A ladder of bounds on the lowest ¹Σg⁺, ³Σu⁺ and ¹Σu⁺ levels of two electrons on four charges 3/2 (line with spacings R, 3R/2 and R, R = 1.5 bohr)

Two electrons move in the continuum around fixed point charges: X(1), X(2), X(3) and X(4) lie on a line in that order, with spacings R, 3R/2 and R, where R = 1.5. In atomic units Ĥ = h₁ + h₂ + 1/r₁₂, with h = −∇²/2 − (3/2)/r_X(1) − (3/2)/r_X(2) − (3/2)/r_X(3) − (3/2)/r_X(4). Energies omit the Coulomb energy among the centres, 2·(9/4)/1.5 + (9/4)/2.25 + 2·(9/4)/3.75 + (9/4)/5.25 ≈ 5.629. The point group is D∞h, of whose rotations about the z axis only multiples of 45° are used to sort the states. In each of the sectors ¹Σg⁺ (totally symmetric), ³Σu⁺ (transforming like z) and ¹Σu⁺, the levels are E₀ ≤ E₁ ≤ …, with each multiplet counted once. Enclose E₀.

Bounds are rounded outwards (lower ones and ρ down, upper ones up). Percentage gaps come from the printed numbers.

The simplest bound unites the centres. With the hydrogen-like g_A = −∇²/2 − 6/r_A, h = (1/4)g_X(1) + (1/4)g_X(2) + (1/4)g_X(3) + (1/4)g_X(4), so dropping the repulsion and filling each g's shells gives at least −36 for singlets (1s²) and −22.5 for triplets (1s 2s). The states of h below −0.84 are counted by the eigenvalues above 1 of its Birman–Schwinger kernel. Expanding that in 1540 Sturmians, with a bound on the rest, shows that eigenvalue number 27 is at most 0.988, so there are only 26: 6×σg + 4×σu + 3×πu + 2×πg + δg + δu + φu. Gaussian orbitals |i⟩ approximate those, and πg + σg more allow for correlation. Bounds on their residuals prove h ≥ Σ eᵢ|i⟩⟨i| − 0.84(1 − P), where P projects on all 29. These are the main ones used below, with their radius about the centre of charge, their mean inverse distance from each kind of centre (which shows where they sit) and their e:

orbital | √⟨r²⟩ | ⟨1/r_X(1)⟩ | ⟨1/r_X(2)⟩ | e
1σg | 1.72 | 0.55 | 0.94 | −3.3326
1σu | 2.01 | 0.66 | 0.87 | −3.1764
2σg | 2.42 | 0.79 | 0.59 | −2.5203
2σu | 2.50 | 0.76 | 0.73 | −2.2469

¹Σg⁺ has 7·8/2 (σg⊗σg) + 4·5/2 (σu⊗σu) + 3·4/2 (πu⊗πu) + 3·4/2 (πg⊗πg) + 1·2/2 (δg⊗δg) + 1·2/2 (δu⊗δu) + 1·2/2 (φu⊗φu) = 53 configurations. ³Σu⁺ has 7·4 (σg⊗σu) + 3·3 (πu⊗πg) + 1·1 (δg⊗δu) = 38 configurations. ¹Σu⁺ has 7·4 (σg⊗σu) + 3·3 (πu⊗πg) + 1·1 (δg⊗δu) = 38 configurations. Without repulsion a configuration has its bare energy, the sum of its e. A state with an electron outside P is only known to lie above −3.3326 − 0.84 = −4.1726, a ceiling on every bound from these orbitals. Bazley's projection restores part of the repulsion: by Cauchy–Schwarz, 1/r₁₂ is at least the operator that is (Q r₁₂ Q)⁻¹ on a set Q of configurations and 0 elsewhere, so that replacement lowers every level.

Alone in Q, a configuration is lifted by 1/⟨r₁₂⟩, which is less than its true ⟨1/r₁₂⟩, while the others stay at their bare energies. The lowest few are:

sector | configuration | bare | ⟨r₁₂⟩ | bare + 1/⟨r₁₂⟩ | ⟨1/r₁₂⟩
¹Σg⁺ | (1σg)² | −3.3326 − 3.3326 = −6.6652 | 2.153 | −6.20 | 0.674
¹Σg⁺ | (1σu)² | −3.1764 − 3.1764 = −6.3528 | 2.474 | −5.95 | 0.644
¹Σg⁺ | 1σg 2σg | −3.3326 − 2.5203 = −5.8529 | 2.497 | −5.45 | 0.658
¹Σg⁺ | 1σu 2σu | −3.1764 − 2.2469 = −5.4233 | 2.635 | −5.04 | 0.703
³Σu⁺ | 1σg 1σu | −3.3326 − 3.1764 = −6.5090 | 3.230 | −6.20 | 0.347
³Σu⁺ | 1σu 2σg | −3.1764 − 2.5203 = −5.6967 | 3.132 | −5.38 | 0.432
³Σu⁺ | 1σg 2σu | −3.3326 − 2.2469 = −5.5795 | 2.748 | −5.22 | 0.459
³Σu⁺ | 2σg 2σu | −2.5203 − 2.2469 = −4.7672 | 4.158 | −4.53 | 0.303
¹Σu⁺ | 1σg 1σu | −3.3326 − 3.1764 = −6.5090 | 1.435 | −5.81 | 0.938
¹Σu⁺ | 1σu 2σg | −3.1764 − 2.5203 = −5.6967 | 2.376 | −5.28 | 0.669
¹Σu⁺ | 1σg 2σu | −3.3326 − 2.2469 = −5.5795 | 2.601 | −5.20 | 0.665
¹Σu⁺ | 2σg 2σu | −2.5203 − 2.2469 = −4.7672 | 1.847 | −4.23 | 0.798

With Q made of all configurations of the lowest orbitals (21 s in all), each sector's first two levels are bounded as follows:

orbitals | size of Q in ¹Σg⁺ | E₀ ≥ | E₁ ≥ | size of Q in ³Σu⁺ | E₀ ≥ | E₁ ≥ | size of Q in ¹Σu⁺ | E₀ ≥ | E₁ ≥
1 | 1 | −6.3528 | −6.2008 | 0 | −6.5090 | −5.6967 | 0 | −6.5090 | −5.6967
2 | 2 | −6.2297 | −5.8529 | 1 | −6.1995 | −5.6967 | 1 | −5.8120 | −5.6967
3 | 4 | −6.2170 | −5.7514 | 2 | −6.1864 | −5.5795 | 2 | −5.8100 | −5.5795
4 | 6 | −6.2167 | −5.7346 | 4 | −6.1821 | −5.3512 | 4 | −5.7891 | −5.3335
8 | 8 | −6.2152 | −5.7288 | 5 | −6.1817 | −5.3510 | 5 | −5.7836 | −5.3331
11 | 18 | −6.2129 | −5.7140 | 13 | −6.1803 | −5.3414 | 13 | −5.7689 | −5.3180
18 | 29 | −6.2123 | −5.7110 | 18 | −6.1802 | −5.3408 | 18 | −5.7661 | −5.3162
26 | 43 | −6.2118 | −5.7082 | 31 | −6.1799 | −5.3396 | 31 | −5.7630 | −5.3153
28 | 46 | −6.2118 | −5.7049 | 34 | −6.1797 | −5.3394 | 34 | −5.7604 | −5.3148
29 | 53 | −6.2117 | −5.7007 | 38 | −6.1794 | −5.3380 | 38 | −5.7567 | −5.3122

For a normalized ψ of K symmetrized correlated Gaussians, λ = ⟨Ĥ⟩ is an upper bound and r = (Ĥ − λ)ψ is the residual. If λ < ρ ≤ E₁, then (Ĥ − E₀)(Ĥ − ρ) ≥ 0, which gives Temple's E₀ ≥ λ − ‖r‖²/(ρ − λ). Even with half its kinetic energy, h is certified to stay above −5.1. So with T the electrons' kinetic energy and any s > 0, Ĥ + c ≥ (T + s)/2 for c = 10.2 + s/2. Dividing the product by Ĥ + c discounts the residual's short wavelengths, and gives the weighted bound E₀ ≥ λ − μ(ρ + c)/(ρ − λ) for a certified μ ≥ 2⟨r|(T + s)⁻¹|r⟩. Both norms are rounded up far enough to cover the rounding of λ.

¹Σg⁺ has ρ = −5.701, s = 2 and c = 11.2:

K | λ | ‖r‖² | μ | Temple's bound | weighted bound | seconds
4 | −6.123 | 2.66 | 0.117 | −12.43 | −7.648 | 0.1
8 | −6.174 | 2.30 | 0.0541 | −11.04 | −6.803 | 0.3
16 | −6.193 | 1.53 | 0.0157 | −9.31 | −6.369 | 0.6
32 | −6.1994 | 0.667 | 0.00269 | −7.54 | −6.2291 | 1.7
64 | −6.20034 | 0.304 | 0.000348 | −6.810 | −6.20418 | 4.5
128 | −6.200463 | 0.102 | 2.57×10⁻⁵ | −6.405 | −6.200746 | 14
256 | −6.2004718 | 0.0393 | 2.48×10⁻⁶ | −6.2792 | −6.2004992 | 53

In the last row ρ − λ = 0.4994718, so the weighted bound subtracts 2.48×10⁻⁶·5.499/0.4994718 ≤ 0.0000274.

³Σu⁺ has ρ = −5.338, s = 2 and c = 11.2:

K | λ | ‖r‖² | μ | Temple's bound | weighted bound | seconds
4 | −6.108 | 2.71 | 0.107 | −9.63 | −6.923 | 0.1
8 | −6.153 | 2.09 | 0.0375 | −8.72 | −6.423 | 0.2
16 | −6.1684 | 1.07 | 0.00835 | −7.46 | −6.2274 | 0.6
32 | −6.1717 | 0.621 | 0.00148 | −6.917 | −6.1822 | 1.4
64 | −6.17224 | 0.215 | 0.000174 | −6.430 | −6.17347 | 3.7
128 | −6.1723086 | 0.0985 | 1.36×10⁻⁵ | −6.291 | −6.1724042 | 13
256 | −6.17231276 | 0.0320 | 1.38×10⁻⁶ | −6.2107 | −6.17232246 | 52

In the last row ρ − λ = 0.83431276, so the weighted bound subtracts 1.38×10⁻⁶·5.862/0.83431276 ≤ 0.00000970.

¹Σu⁺ has ρ = −5.313, s = 2 and c = 11.2:

K | λ | ‖r‖² | μ | Temple's bound | weighted bound | seconds
4 | −5.597 | 2.59 | 0.130 | −14.72 | −8.292 | 0.1
8 | −5.663 | 2.29 | 0.0722 | −12.21 | −6.878 | 0.3
16 | −5.691 | 1.56 | 0.0232 | −9.82 | −6.053 | 0.5
32 | −5.7001 | 0.783 | 0.00469 | −7.73 | −5.7715 | 1.3
64 | −5.70176 | 0.357 | 0.000590 | −6.621 | −5.71070 | 4.0
128 | −5.701979 | 0.134 | 5.16×10⁻⁵ | −6.047 | −5.702760 | 13
256 | −5.7019967 | 0.0508 | 5.10×10⁻⁶ | −5.833 | −5.7020739 | 53

In the last row ρ − λ = 0.3889967, so the weighted bound subtracts 5.10×10⁻⁶·5.887/0.3889967 ≤ 0.0000772.

Here are the lower bounds together. In brackets is each one's gap to the best upper bound, relative to the ionization energy (the ion's ground energy, from a separate trial function, less this level's upper bound: −3.330 + 6.200 = 2.870 for ¹Σg⁺, −3.330 + 6.172 = 2.842 for ³Σu⁺, −3.330 + 5.701 = 2.371 for ¹Σu⁺).

method | ¹Σg⁺ | ³Σu⁺ | ¹Σu⁺
united centres | −36 (1038%) | −22.5 (575%) | −36 (1278%)
bare | −6.6652 (16%) | −6.5090 (12%) | −6.5090 (34%)
Bazley, one configuration | −6.3528 (5.3%) | −6.1995 (0.96%) | −5.8120 (4.6%)
Bazley, 29 orbitals | −6.2117 (0.39%) | −6.1794 (0.25%) | −5.7567 (2.3%)
Temple | −6.2792 (2.7%) | −6.2107 (1.4%) | −5.833 (5.5%)
weighted | −6.2004992 (0.00095%) | −6.17232246 (0.00034%) | −5.7020739 (0.0033%)
E₀ ∈ | [−6.2004992, −6.2004718] | [−6.17232246, −6.17231276] | [−5.7020739, −5.7019967]

³Σu⁺ − ¹Σg⁺ is in [0.02814934, 0.02818644], and the first row whose bound on ³Σu⁺ proves that order is "Bazley, one configuration". ¹Σu⁺ − ¹Σg⁺ is in [0.4983979, 0.4985025], and the first row whose bound on ¹Σu⁺ proves that order is "Bazley, one configuration". Adding at least 5.628 for the centres puts ¹Σg⁺ above −0.573, at least 1.677 above separated centres with one 1s electron on a charge 3/2 and one 1s electron on another charge 3/2 (−9/8 − 9/8 = −2.25). Adding at least 5.628 for the centres puts ³Σu⁺ above −0.545, at least 1.705 above separated centres with one 1s electron on a charge 3/2 and one 1s electron on another charge 3/2. The lowest triplet is ³Σu⁺, as the same methods give ³Σg⁺ ≥ −5.4780, ³Πu ≥ −4.8245, ³Πg ≥ −4.7074 and at least −4.2700 in every other sector. The last trial functions have these means, which are not bounds (Σ runs over the electrons, and equivalent centres are averaged):

state | kinetic energy | r₁₂ | 1/r₁₂ | Σ1/r_X(1) | Σ1/r_X(2)
¹Σg⁺ | 2.419 | 3.29 | 0.355 | 1.243 | 1.748
³Σu⁺ | 2.540 | 3.47 | 0.318 | 1.286 | 1.725
¹Σu⁺ | 2.240 | 2.03 | 0.661 | 1.244 | 1.623